Moments of a positive wave function for a sextic potential in three dimensions

(a) A particle in three dimensions has H = −∇² + V with V = r⁶ + 2r⁴ − 6r² (ħ²/2m = 1). E₀ is its lowest energy with angular momentum ℓ = 2. Enclose E₀ by the method of Handy and Bessis, with no trial state.
(b) As in (a), with ℓ = 3.

Bounds are rounded outwards (lower ones down, upper ones up). Gaps and percentages come from the rounded numbers as printed.

(a) Writing ψ = r²Yf(r), with Y a spherical harmonic, makes f a radial function in 7 dimensions, with ∇²f = f″ + 6f′/r and weight r⁶.

The lowest eigenfunction f is positive, so μₙ = (r²ⁿ e^(−r⁴/4 − r²/2), f) are moments of a positive measure; set μ₀ = 1. Moving H onto the test function gives Eμₙ = (H(r²ⁿ e^(−r⁴/4 − r²/2)), f), which fixes each next moment.

Eμ₀ = 7μ₀ + 2μ₁ gives μ₁ = (E − 7)/2. Now μ₁ ≥ 0, that is E ≥ 7.

Eμ₁ = −14μ₀ + 11μ₁ + 6μ₂ gives μ₂ = (E² − 18E + 105)/12. By Cauchy–Schwarz, μ₀μ₂ − μ₁² ≥ 0, that is −E² + 12E − 21 ≥ 0. Its real zeros are near 2.13 and 9.8730. It is negative for E ≥ 9.88, so E₀ < 9.88.

Eμ₂ = −36μ₁ + 15μ₂ + 10μ₃ gives μ₃ = (E³ − 33E² + 591E − 3087)/120. By Cauchy–Schwarz, μ₁μ₃ − μ₂² ≥ 0, that is −E⁴ + 30E³ − 102E² − 1386E + 4851 ≥ 0. Its real zeros are near −6.40, 3.40, 9.4598 and 23.5. It is negative on [7, 9.45], so E₀ > 9.45.

Eμ₃ = −66μ₂ + 19μ₃ + 14μ₄ gives μ₄ = (E⁴ − 52E³ + 1878E² − 26196E + 127953)/1680. By Cauchy–Schwarz, μ₂μ₄ − μ₃² ≥ 0, that is −E⁶ + 56E⁵ − 651E⁴ − 5520E³ + 56097E² + 136584E + 234171 ≥ 0. Its real zeros are near −8.68, 9.7160, 24.7 and 32.5. It is negative on [9.72, 9.88], so E₀ < 9.72.

So 9.450 ≤ E₀ ≤ 9.720, a gap of 2.1% of the height above the bottom of the well (12.7). Numerically (uncertified) E₀ ≈ 9.6138. On the same scale the lower bounds 7.000 and 9.450 miss it by 21% and 1.3%, and the upper bounds 9.880 and 9.720 by 2.1% and 0.84%.

(b) Writing ψ = r³Yf(r), with Y a spherical harmonic, makes f a radial function in 9 dimensions, with ∇²f = f″ + 8f′/r and weight r⁸.

Eμ₀ = 9μ₀ + 4μ₁ gives μ₁ = (E − 9)/4. Now μ₁ ≥ 0, that is E ≥ 9.

Eμ₁ = −18μ₀ + 13μ₁ + 8μ₂ gives μ₂ = (E² − 22E + 189)/32. By Cauchy–Schwarz, μ₀μ₂ − μ₁² ≥ 0, that is −E² + 14E + 27 ≥ 0. Its real zeros are near −1.72 and 15.7178. It is negative for E ≥ 15.72, so E₀ < 15.72.

Eμ₂ = −44μ₁ + 17μ₂ + 12μ₃ gives μ₃ = (E³ − 39E² + 915E − 6381)/384. By Cauchy–Schwarz, μ₁μ₃ − μ₂² ≥ 0, that is −E⁴ + 36E³ − 54E² − 4284E + 7695 ≥ 0. Its real zeros are near −9.92, 1.80, 14.5494 and 29.6. It is negative on [9, 14.54], so E₀ > 14.54.

So 14.54 ≤ E₀ ≤ 15.72, a gap of 6.5% of the height above the bottom of the well (18.1). Numerically (uncertified) E₀ ≈ 15.073. On the same scale the lower bounds 9.00 and 14.54 miss it by 34% and 2.9%, and the upper by 3.6%.